Sturmian bounds for H₁₂¹¹⁺ as a hexagon with spokes

Nuclei 1–6 (charge 1) are at height z = 0, 1 from the z axis, at azimuths 0°, 60°, …, 300°; nuclei 7–12 (charge 1) are at height z = 0, 1.8 from the z axis, at azimuths 0°, 60°, …, 300°. They are held fixed. An electron in ℝ³, at distances r₁, …, r₁₂ from them, has H = −½Δ − 1/r₁ − … − 1/r₁₂ in atomic units. We enclose its ground energy E.

Bounds are rounded outwards (lower ones down, upper ones up), and the ratios Mv/v up for E's lower bound and down for its upper one. Gaps and percentages of −E come from the printed bounds.

The point group D₆h makes the sites within {1–6} and {7–12} equivalent. The table gives the distances Rᵢⱼ, the potential of the other charges Zⱼ, and ⟨H⟩ (rounded up) in each nucleus's own 1s orbital. Distances, overlaps and matrices are shown rounded, but used unrounded.
site | to 1–6 | to 7–12 | Σ Zⱼ/Rᵢⱼ | 1s energy
1 | 1 (×2), 1.73 (×2), 2 | 0.8, 1.56 (×2), 2.46 (×2), 2.8 | 7.36 | −6.56
7 | 0.8, 1.56 (×2), 2.46 (×2), 2.8 | 1.8 (×2), 3.12 (×2), 3.6 | 5.73 | −5.51
Site 1 gives E ≤ −6.56, and merging all 12 units of charge gives E ≥ −72.

In the inner product of −½Δ + k²/2, k/rᵢ = Σₙ Pᵢₙ/n, where Pᵢₙ projects on the n² Sturmians of shell n about site i (hydrogen orbitals, all with exponent k). So H ≥ −k²/2 exactly when K = Σ ZᵢPᵢₙ/n is at most k (Birman–Schwinger). Past shell N, replacing 1/n by 1/(N+1) raises K and gives a lower bound on E, while replacing it by 0 gives an upper bound. As Σₙ Pᵢₙ = 1, either leaves a finite matrix.

For N = 1, K ≤ 6 + ½Σ ZᵢPᵢ₁, and that sum's nonzero eigenvalues are those of Mᵢⱼ = S(Rᵢⱼ)Zⱼ, with the overlap S(R) = (1+kR)e^(−kR). For a positive v, the top one lies between the least and greatest (Mv)ᵢ/vᵢ (Collatz–Wielandt). At k = 6.6, S(0.8) = 0.032, S(1) = 0.010 and the rest are under 0.0005. Here are M, with its columns summed over equivalent sites, and a v:
M | 1–6 | 7–12 | v | Mv/v
1 | 1.021 | 0.033 | 1 | 1.054
7 | 0.033 | 1.000 | 1 | 1.033
So K ≤ 6 + 1.054/2 ≤ 6.6, and E ≥ −21.78.
For the upper bound, K ≥ Σ ZᵢPᵢ₁. At k = 2.3, S(0.8) = 0.451, S(1) = 0.331, S(1.56) = 0.126, S(1.73) = 0.093, S(1.8) = 0.082, S(2) = 0.056, S(2.46) = 0.023, S(2.8) = 0.012, S(3.12) = 0.0063 and S(3.6) = 0.0024. Here are M, with its columns summed over equivalent sites, and a v:
M | 1–6 | 7–12 | v | Mv/v
1 | 1.904 | 0.762 | 3 | 2.411
7 | 0.762 | 1.179 | 2 | 2.322
So K reaches 2.322 ≥ 2.3, and E ≤ −2.645.

For N = 2, K ≤ 4 + Σ Zᵢ(2Pᵢ₁/3 + Pᵢ₂/6). The ground state is positive, hence symmetric, which leaves 6 functions: the 1s, the 2s and the 2p that points away from the centroid, each summed over equivalent sites and divided by the root of their number. With w = kR, overlaps along a bond are e^(−w) times −2w²/3 (1s, 2s), 1+w−2w²/3+w³/3 (2s, 2s), 2w(1+w)/3 (1s, facing 2p), w(1+w−w²)/3 (2s, facing 2p), 1+w−w³/3 (parallel 2pσ) and 1+w+w²/3 (2pπ). At k = 4.9, let G be the Gram matrix, and d be 4.9 − 4 divided by 2Zᵢ/3 or Zᵢ/6. Then G ≤ diag(d) proves K ≤ k.
G | 1s on 1–6 | 2s on 1–6 | 2p on 1–6 | 1s on 7–12 | 2s on 7–12 | 2p on 7–12 | d
1s on 1–6 | 1.092 | −0.262 | −0.167 | 0.106 | −0.242 | −0.291 | 1.35
2s on 1–6 | −0.262 | 1.516 | 0.299 | −0.242 | 0.412 | 0.378 | 5.4
2p on 1–6 | −0.167 | 0.299 | 1.360 | 0.251 | −0.257 | −0.273 | 5.4
1s on 7–12 | 0.106 | −0.242 | 0.251 | 1.003 | −0.015 | −0.009 | 1.35
2s on 7–12 | −0.242 | 0.412 | −0.257 | −0.015 | 1.056 | 0.030 | 5.4
2p on 7–12 | −0.291 | 0.378 | −0.273 | −0.009 | 0.030 | 1.025 | 5.4
diag(d) − G has the positive pivots 0.258, 3.62, 3.87, 0.265, 3.88 and 3.70, so E ≥ −12.005.

More shells, with k tuned, give these bounds in interval arithmetic. Only functions invariant under D₆h are needed, as the ground state is positive.
N | functions | tail 12/(N+1) | lower | upper | gap/(−E) | time
1 | 2 | 6 | −21.3 | −2.7 | 232% | 20 ms
2 | 6 | 4 | −11.7 | −4.2 | 93% | 10 ms
3 | 14 | 3 | −9.07 | −5.74 | 41% | 10 ms
4 | 26 | 12/5 | −8.35 | −6.82 | 19% | 20 ms
6 | 68 | 12/7 | −8.07 | −7.82 | 3.1% | 20 ms
8 | 140 | 4/3 | −8.040 | −7.995 | 0.56% | 40 ms
12 | 406 | 12/13 | −8.0310 | −8.0218 | 0.11% | 0.2 s
16 | 888 | 12/17 | −8.0292 | −8.0254 | 0.047% | 0.8 s
20 | 1650 | 4/7 | −8.0286 | −8.0266 | 0.025% | 3.2 s
From N = 12 to 20 the gap falls like N^−3.0. The upper bound passes site 1's −6.56 by N = 4. An uncertified Ritz calculation in 552 Gaussians gives −8.0277.

A cut only misprices the weight beyond it. Here, uncertified, are the N = 20 trial state's weights ⟨Pᵢₙ⟩ in percent, the Gaussians' ⟨1/rᵢ⟩ = −∂E/∂Zᵢ, and the same derivative of the N = 2 lower bound.
site | n=1 | 2 | 3 | 4 | 5 | 6 | n>6 | ⟨1/rᵢ⟩ | at N=2
1 | 12.7 | 23.2 | 27.0 | 21.2 | 10.7 | 3.4 | 1.8 | 0.961 | 1.84
7 | 1.5 | 6.8 | 17.0 | 24.3 | 22.5 | 15.2 | 12.7 | 0.585 | 1.57
So ⟨−½Δ⟩ ≈ −8.028 + 6×0.961 + 6×0.585 ≈ 1.2. Cutting only some sites from 16 shells to 2 drops the lower bound from −8.030 to −9.827 for {7–12} (22% of −E) and −8.815 for {1–6} (9.8%).

Changing the charge of {1–6}, at N = 16:
charge | E
0.25 | [−4.0170, −4.0151]
0.5 | [−5.2696, −5.2679]
0.75 | [−6.6155, −6.6131]
1 | [−8.0292, −8.0254]
1.25 | [−9.4943, −9.4881]
1.5 | [−11.0009, −10.9912]
E is concave in it, with slope −6⟨1/r₁⟩. So the chords from 1 to 0.75 and 1.25 prove 0.93 ≤ ⟨1/r₁⟩ ≤ 0.980.